Levels of a linear potential with an exponential centre, bounded by its classical partition function

In the continuum in three dimensions, H = −∇² + V(r) (ħ = 1, mass ½), with V(r) = r − 10e^(−r). Bound the lowest level E for ℓ = 0, 1, 2, 4, 6, 8 and 10, from integrals of the Boltzmann factor e^(−tV). Errors, in brackets, are relative to the kinetic energy.

Bounds are rounded outwards (lower ones down, upper ones up). Errors come from the printed numbers, unless stated otherwise.

Dividing out r^ℓ makes each of these levels a ground state in D = 3 + 2ℓ dimensions. There the classical partition function is Z = cJ/t^(D/2), with J = ∫r^(D−1) e^(−tV) dr and c = 2^(1−D)/Γ(D/2). Golden–Thompson gives e^(−tE) ≤ Z for every t (Symanzik's bound). One can instead bound the kinetic energy by the density's entropy (log-Sobolev), and then use Gibbs' variational principle. That raises the bound to E ≥ (D ln(e/2) − ln Z)/t, which is exact for an oscillator. For comparison, Hardy's inequality gives E ≥ min[V + 0.25(D − 2)²/r²]. From above, ψ = e^(−tV/2) has the energy ⟨V⟩ + 0.25t²⟨V′²⟩, where V′ = 1 + 10e^(−r). Integrals are enclosed in interval arithmetic, and errors are measured from the middle of a validated node count's interval.

For ℓ = 0, D = 3, c = 1/(2√π) and −1.171 < E < −1.170, with a kinetic energy near 2.12.
- Hardy's inequality gives the minimum of V + 0.25/r², at r ≈ 0.40, so E ≥ −4.75 (169%).
- Symanzik, at t = 0.87: J ≈ 34.15 and ln Z ≈ 2.474, so E ≥ −2.85 (79%).
- Log-Sobolev, at t = 0.8: J ≈ 25.627, so tE is at least about 0.9206 − 2.3128, and E ≥ −1.75 (27%). Numerically, Gibbs' step causes 87% of the unrounded error.
- The trial state, at t = 0.68: ⟨V⟩ ≈ −1.250 and ⟨V′²⟩ ≈ 26.918, so E ≤ 1.87 (143%).

The log-Sobolev bound in the other sectors:
ℓ | c | t | J | ln Z | lower
1 | 1/(12√π) | 1.1 | 51.15 | 0.639 | 0.81 (27%)
2 | 1/(120√π) | 1.5 | 145.2 | −1.801 | 2.63 (24%)
4 | 1/(30240√π) | 2.1 | 1913 | −7.414 | 5.13 (13%)
6 | 1/(17297280√π) | 2.8 | 28470 | −14.704 | 6.89 (4.9%)
8 | 1/(17643225600√π) | 3.2 | 2060400 | −20.6775 | 8.283 (1.9%)
10 | 1/(28158588057600√π) | 3.5 | 3.9074×10⁸ | −26.1645 | 9.492 (1.1%)

The other two lower bounds, the trial state's upper bound, and the true level with its uncertified kinetic energy:
ℓ | Hardy | Symanzik | trial state | E between | ⟨T⟩
1 | −0.44 (81%) | −0.49 (83%) | 4.44 (128%) | 1.448 and 1.449 | 2.34
2 | 2.02 (50%) | 1.20 (85%) | 5.68 (107%) | 3.189 and 3.190 | 2.33
4 | 4.75 (29%) | 3.60 (78%) | 6.79 (57%) | 5.437 and 5.438 | 2.36
6 | 6.44 (22%) | 5.28 (67%) | 7.66 (25%) | 7.016 and 7.017 | 2.58
8 | 7.81 (18%) | 6.58 (61%) | 8.62 (9.7%) | 8.3374 and 8.3375 | 2.90
10 | 9.03 (15%) | 7.65 (58%) | 9.68 (4.8%) | 9.5260 and 9.5261 | 3.24

Hardy beats Symanzik for ℓ = 1, 2, 4, 6, 8 and 10, but never beats log-Sobolev here.